Spin conditions in density-matrix bounds: phosphinophosphaethyne (H₂PCP) with C–P1 at 3.1 Å, (6e, 6o)

The model geometry is Cs, with these bond lengths in Å: C–P1 1.55; C–P2 1.77; P2–H1, P2–H2 1.39. Angles: P1–C–P2 180°, H1–P2–C 100°, H1–P2–H2 97°. From there C–P1 is set to 3.1 Å, the pieces moving rigidly. H is the Coulomb Hamiltonian of 6 electrons in the 6 natural orbitals of a CASSCF/def2-SVP solution, averaged equally over ³A′ and ¹A′, with 16 inner orbitals (13 a′, 3 a″) kept full. This finite model is defined by its integrals in double precision, and its lower bounds say nothing about the continuum.

Orbitals (Cs labels; main atomic weights):
1 (a′): σ(C–P1); P1 3p 47%, C 2p 31%
2 (a′): π(C–P1); P1 3p 52%, C 2p 45%
3 (a″): π(C–P1); P1 3p 51%, C 2p 47%
4 (a″): π*(C–P1); P1 3p 49%, C 2p 49%
5 (a′): π*(C–P1); C 2p 48%, P1 3p 48%
6 (a′): σ*(C–P1); P1 3p 53%, C 2p 25%

The determinant Φ with occupations |221100⟩ and unpaired spins up lies at −719.7674 hartree. E is H's lowest triplet eigenvalue, in millihartree (mEh) from there, and −E will be called the correlation energy. How much does each way of imposing the spin tighten the lower bound, and can the bounds order the triplet and the singlet of this H?

Energy bounds are rounded outwards (lower ones down, upper ones up). The gaps and percentages that follow come from the printed numbers.

⟨H⟩ is linear in the one- and two-electron density matrices (the moments), so its minimum under conditions that every state obeys is a lower bound, here certified in interval arithmetic. The minimizing moments are called the optimum. With annihilators a, occupations n = a†a and their total N, ⟨B†B⟩ ≥ 0 for any linear combination B of monomials aa (D), a†a† (Q) or a†a (G). For aaa (T1) or a†aa (T2), the three-electron terms cancel in ⟨B†B + BB†⟩ ≥ 0. T2′ is ⟨B†B + CC†⟩ ≥ 0, where C is of type a†aa and B adds single annihilators to it.

Full CI (93 ³A′ functions) gives a state Ψ with the leading weights |221100⟩ 0.152, |212010⟩ 0.147, |111111⟩ 0.133, |210210⟩ 0.105, |201120⟩ 0.103, |122001⟩ 0.065 and occupations 1.350, 1.082, 1.074, 0.926, 0.918, 0.650. With such a weight, Φ may lie well above the Hartree–Fock determinant, which would make relative gaps look smaller. Ψ proves E ≤ −300.433 and is numerically exact, so a lower bound's gap to that is its own slack. The lowest singlet (¹A′, led by |222000⟩ 0.150, |211110⟩ 0.134) is at most −302.965, the lowest quintet (⁵A′, led by |211110⟩ 0.367, |121101⟩ 0.146) is at most −294.8 and the lowest septet (⁷A′, led by |111111⟩ 1.00) is at most −284.4.

With only ⟨X(N − 6)⟩ = 0, for X = 1 or a†a, every spin is admitted, so the singlet caps the bound at −302.965. ⟨X(S_z − 1)⟩ = 0 admits every S ≥ 1. ⟨S²⟩ = 2 on spin-averaged moments admits mixtures, such as 2/3 singlet and 1/3 quintet (2/3×0 + 1/3×6 = 2). Those trial states give 2/3×(−302.965) + 1/3×(−294.8) ≈ −300.2, which is close to E. One can also fix ⟨S²⟩ together with any S_z of the triplet. In the top component, S_z = 1, which is Ψ's and has 4 ↑ and 2 ↓ electrons, ⟨S₋S₊⟩ = 2 − 1×2 = 0, so ⟨XS₊⟩ = 0 as well.

Lower bounds on E, with gaps over the correlation energy:
imposed | moments | DQG | DQG+T1 | DQG+T1+T2′ | seconds | ⟨S²⟩ at DQG
no spin | 204 | −309.94 (3.2%) | −304.74 (1.4%) | −303.20 (0.92%) | 0.1/0.2/0.8 | 0.93
S², averaged | 204 | −309.68 (3.1%) | −302.83 (0.80%) | −301.030 (0.20%) | 0.08/0.2/0.7 | 2.00
S_z = 1 alone | 500 | −304.38 (1.3%) | −301.288 (0.28%) | −300.614 (0.060%) | 0.3/0.6/3.4 | 2.90
S², S_z = 0 | 500 | −309.68 (3.1%) | −302.48 (0.68%) | −301.010 (0.19%) | 0.3/0.5/2.8 | 2.00
S², S_z = 1, S₊ | 500 | −303.68 (1.1%) | −300.849 (0.14%) | −300.608 (0.058%) | 0.3/0.6/3.3 | 2.00

The top component closes 65% of the averaged DQG gap.

With S_z = 1 alone, the DQG optimum breaks ⟨XS₊⟩ = 0 for X = a†₂↓a₂↑.
term of XS₊ | Ψ | that optimum
a†₁↑a†₂↓a₂↑a₁↓ | −0.019 | −0.032
n₂↓ − n₂↑n₂↓ | 0.041 | 0.124
a†₂↓a†₃↑a₃↓a₂↑ | −0.010 | 0.075
a†₂↓a†₄↑a₄↓a₂↑ | −0.009 | 0.036
a†₂↓a†₅↑a₅↓a₂↑ | 0.008 | 0.070
a†₂↓a†₆↑a₆↓a₂↑ | −0.011 | 0.012
sum | 0.000 | 0.285

Even in the top component, the DQG optimum violates T1, for example on orbitals 1 [σ(C–P1)], 3 [π(C–P1)], 4 [π*(C–P1)] and 6 [σ*(C–P1)]. Take B₁ = a₆↓a₆↑a₃↓ and B₂ = a₆↓a₄↑a₁↓ (braces are anticommutators).
rounded mean of | Ψ | DQG
{B₁†, B₁} = n₃↓n₆↑n₆↓ + (1−n₃↓)(1−n₆↑)(1−n₆↓) = 1 − n₃↓ − n₆↑ − n₆↓ + n₃↓n₆↑ + n₃↓n₆↓ + n₆↑n₆↓ | 0.401 | 0.483
{B₂†, B₂} = n₁↓n₄↑n₆↓ + (1−n₁↓)(1−n₄↑)(1−n₆↓) | 0.191 | 0.115
{B₁†, B₂} = [n₆↓ + (1−n₆↓)]a†₃↓a†₆↑a₄↑a₁↓ = a†₃↓a†₆↑a₄↑a₁↓ | 0.270 | 0.251
In the last column the cross term's size exceeds the Cauchy–Schwarz limit √(0.483×0.115) = 0.236. For B = B₁ − 2B₂, ⟨B†B + BB†⟩ = 0.483 + 4×0.115 − 4×0.251 = −0.061, against 0.085 in Ψ. Alone, this 2×2 block gains next to nothing.

There too, the DQG optimum violates T2, for example on orbitals 2, 3 [π(C–P1)] and 4 [π*(C–P1)]. For B = a†₂↓a₄↑a₃↓, {B†, B} = (1−n₂↓)n₃↓n₄↑ + n₂↓(1−n₃↓)(1−n₄↑) = n₂↓ − n₂↓n₃↓ − n₂↓n₄↑ + n₃↓n₄↑ has the mean 0.009 in Ψ, but −0.015 in that optimum. Alone, this inequality gains next to nothing.

With averaged moments, the DQG optimum violates T1, for example on orbitals 1 [σ(C–P1)], 3 [π(C–P1)] and 6 [σ*(C–P1)]. For B = a₆↓a₃↑a₁↑, {B†, B} = n₁↑n₃↑n₆↓ + (1−n₁↑)(1−n₃↑)(1−n₆↓) = 1 − n₁↑ − n₃↑ − n₆↓ + n₁↑n₃↑ + n₁↑n₆↓ + n₃↑n₆↓ has the mean 0.054 in the averaged Ψ, but −0.017 in that optimum.

The singlet is bounded with averaged moments and ⟨S²⟩ = 0. With the top component's bounds and the two trial energies, that encloses its height above the triplet.
conditions | singlet ≥ | at least | at most
DQG | −308.70 | −308.70 − (−300.433) = −8.267 | −302.965 − (−303.68) = 0.715
DQG+T1 | −303.616 | −303.616 − (−300.433) = −3.183 | −302.965 − (−300.849) = −2.116
DQG+T1+T2′ | −303.185 | −303.185 − (−300.433) = −2.752 | −302.965 − (−300.608) = −2.357
DQG+T1 proves that the singlet is the lower of the two in these orbitals, and the last rung pins the splitting to a width of 0.395, or 16% of the trial energies' difference.